Metropolis dynamics of a binary source with two bits of memory

A doubly infinite stationary sequence of bits continues with a 1 after 00, 01, 10 and 11 with probabilities 1/4, 3/4, 3/4 and 1/4. Each site flips at the rate min(1, new probability/old probability). Bound the generator's gap Δ in equilibrium.

All bounds are rounded outwards (lower ones down, upper ones up). The percentage width comes from the printed bounds.

Minus the generator is H = Σhᵢ, where hᵢ flips site i (the dot), and is a projector times the sum g of its two rates:
context | 0 → 1 | 1 → 0 | g
00·00 11·11 | 1/27 | 1 | 28/27
00·01 00·11 01·11 10·00 11·00 11·10 | 1/3 | 1 | 4/3
00·10 01·00 01·10 10·01 10·11 11·01 | 1 | 1/3 | 4/3
01·01 10·10 | 1 | 1/27 | 28/27

Path coupling gives Δ ≥ κ if a one-site difference between two copies always heals faster, by κ, than it spreads. It spreads to a neighbour at the difference of that neighbour's two flip rates. The worst contexts, one for each net rate:
context | healing rate | spreading rates at offsets −2,−1,1,2 | net
0000·0011 | 28/27 | 8/27, 26/27, 2/3, 2/3 | −14/9
0001·0101 | 28/27 | 2/3, 2/3, 2/3, 2/3 | −44/27
0000·0001 | 28/27 | 8/27, 26/27, 26/27, 2/3 | −50/27
0001·0111 | 28/27 | 2/3, 2/3, 26/27, 2/3 | −52/27
0011·1100 | 28/27 | 2/3, 26/27, 26/27, 2/3 | −20/9
So it fails.

On 2 free sites (in parentheses) between fixed ones, the nonzero blocks of H are
00(00,01,10,11)00 (and 3 more with this spectrum): [[2,−1,−1,0], [−27,54,0,−27], [−27,0,54,−27], [0,−9,−9,18]]/27, characteristic polynomial x(x − 2)(81x² − 222x + 64), eigenvalues 0, (37 − √793)/27, 2, (37 + √793)/27
00(00,01,10,11)01 (and 3 more with this spectrum): [[10,−9,−1,0], [−27,54,0,−27], [−27,0,54,−27], [0,−9,−1,10]]/27, eigenvalues 0, 10/27, 2, 64/27
00(00,01,10,11)10 (and 7 more with this spectrum): [[4,−3,−1,0], [−1,2,0,−1], [−3,0,6,−3], [0,−3,−1,4]]/3, eigenvalues 0, 4/3 (×2), 8/3

On 3 free sites, the slowest blocks of H are
00(000,001,010,011,100,101,110,111)00 (and 3 more with this spectrum): [[3,−1,−1,0,−1,0,0,0], [−27,63,0,−27,0,−9,0,0], [−27,0,81,−27,0,0,−27,0], [0,−9,−9,27,0,0,0,−9], [−27,0,0,0,63,−9,−27,0], [0,−27,0,0,−27,81,0,−27], [0,0,−9,0,−9,0,27,−9], [0,0,0,−27,0,−9,−27,63]]/27, characteristic polynomial x(3x² − 10x + 6)(243x⁵ − 2862x⁴ + 12546x³ − 24768x² + 20360x − 4032), eigenvalues 0, 0.282, (5 − √7)/3, 1.92, 2.40, …
00(000,001,010,011,100,101,110,111)01 (and 7 more with this spectrum): [[11,−9,−1,0,−1,0,0,0], [−27,63,0,−27,0,−9,0,0], [−27,0,81,−27,0,0,−27,0], [0,−9,−1,19,0,0,0,−9], [−27,0,0,0,81,−27,−27,0], [0,−27,0,0,−9,63,0,−27], [0,0,−9,0,−9,0,45,−27], [0,0,0,−27,0,−9,−9,45]]/27, eigenvalues 0, 0.374, 1.02, 1.77, 2.16, …

The transfer matrix on 00, 01, 10, 11 is [[3,1,0,0], [0,0,1,3], [1,3,0,0], [0,0,3,1]]/4. From (x − 1)(4x³ − 1) = 0 its top eigenvalue is 1, with eigenvector (1, 1, 1, 1). So P(000) = 3/16, P(001) = 1/16, P(010) = 1/16, P(011) = 3/16, P(100) = 1/16, P(101) = 3/16, P(110) = 3/16, P(111) = 1/16.

Upper bounds. A test function Σₓe^(ikx)uₓ gives Δ ≤ f/S, its Dirichlet form over its variance, per site. Below, [w] is 1 where the string w occurs and 0 elsewhere. For u = [000] at k = 0, f sums probability × rate × |change|² over one direction of each move that contributes: 00(1→0)00 1/256 × 1 × 9; 00(1→0)01 3/256 × 1 × 4; 00(1→0)10 9/256 × 1/3 × 1; 00(1→0)11 3/256 × 1 × 1; 10(1→0)00 3/256 × 1 × 4; 10(1→0)01 9/256 × 1/3 × 1; 01(1→0)00 9/256 × 1/3 × 1; 11(1→0)00 3/256 × 1 × 1. S is the Fourier sum of the covariances at all distances. The best few distinct bounds from each length of string, with k the best multiple of π/2 or π/3 for each u:
u | mean | covariance at distance 0, 1, … | k | S | f | Δ ≤
[0] | 1/2 | 1/4, 0, 0 | 0 | 5/12 | 5/32 | 3/8
[00] | 1/4 | 3/16, 1/8, 5/64 | 0 | 41/48 | 15/64 | 45/164
[11] | 1/4 | 3/16, 0, −3/64 | 2π/3 | 3/8 | 15/128 | 5/16
[000] | 3/16 | 39/256, 27/256, 9/128 | 0 | 189/256 | 3/16 | 16/63
[101] | 3/16 | 39/256, −9/256, 0 | 2π/3 | 81/256 | 27/256 | 1/3
[0000] | 9/64 | 495/4096, 351/4096, 243/4096, 81/2048 | 0 | 2547/4096 | 329/2048 | 0.259
Optimizing u on 3, 4, 5, 7, 9 sites (4, 8, 16, 64, 256 parameters, 0.7 s) gives Δ ≤ 0.229, 0.214, 0.211, 0.207, 0.206 at k = 0.

Lower bounds. Let εₘ be the least nonzero level of m consecutive terms with the worst fixed boundary. Terms more than 2 apart commute, so their products are ≥ 0, and ‖h‖ ≤ 4/3. Squaring the block and adding its translates, as Knabe did, then gives Δ ≥ (mεₘ − 2² × 4/3)/(m − 2), which no length below makes positive. More flexibly, a semidefinite program makes Σᵢⱼhᵢhⱼ/(m − |i − j|) − γΣhᵢ/m + Y⊗1 − 1⊗Y ≥ 0 on the block, where Y acts on the excited states of m − 1 terms, within each class of strings that they connect. Over all translates Y cancels and only distant products are missing, so H² ≥ γH and Δ ≥ γ.
m | largest matrix | εₘ ≥ | that boundary | unknowns in Y | γ | seconds
3 | 8 | 0.2816 | 00…00 | 96 | 0.0969 | 0.1
4 | 16 | 0.2552 | 00…00 | 448 | 0.128 | 0.2
5 | 32 | 0.2215 | 00…00 | 1920 | 0.154 | 3
6 | 64 | 0.2114 | 00…00 | 7936 | 0.173 | 81
7 | 128 | 0.2058 | 00…00 | – | not run | 0.2
8 | 256 | 0.1989 | 00…00 | – | not run | 0.8

What mattered at m = 5. Each version of that inequality is limited by a worst block state (uncertified), whose products at distance 0, 1, … add up to about the best γ, in units of its energy. With Y = 0 it has 20.1, 24.4, 11.0, 24.4, 20.1% of its energy on successive terms (averaged over degenerate states), whereas Y forces equal shares.
version | % of its energy in the leading contexts | products by distance | γ
Y = 0 | 00·01: 9.2, 00·10: 9.2, 01·00: 9.2, 01·11: 9.2, the rest: 63.2 | 1.265, −0.968, −0.379, 0.014, 0.003 | none
no products beyond distance 2 | 00·00: 14, 01·01: 14, 10·10: 14, 11·11: 14, the rest: 44 | 1.167, −0.878, −0.177 | 0.110
full | 00·00: 11, 01·01: 11, 10·10: 11, 11·11: 11, the rest: 55 (100% in all before rounding) | 1.200, −0.824, −0.252, 0.021, 0.010 | 0.154

So 0.173 ≤ Δ ≤ 0.206, a width of 16% of the upper bound.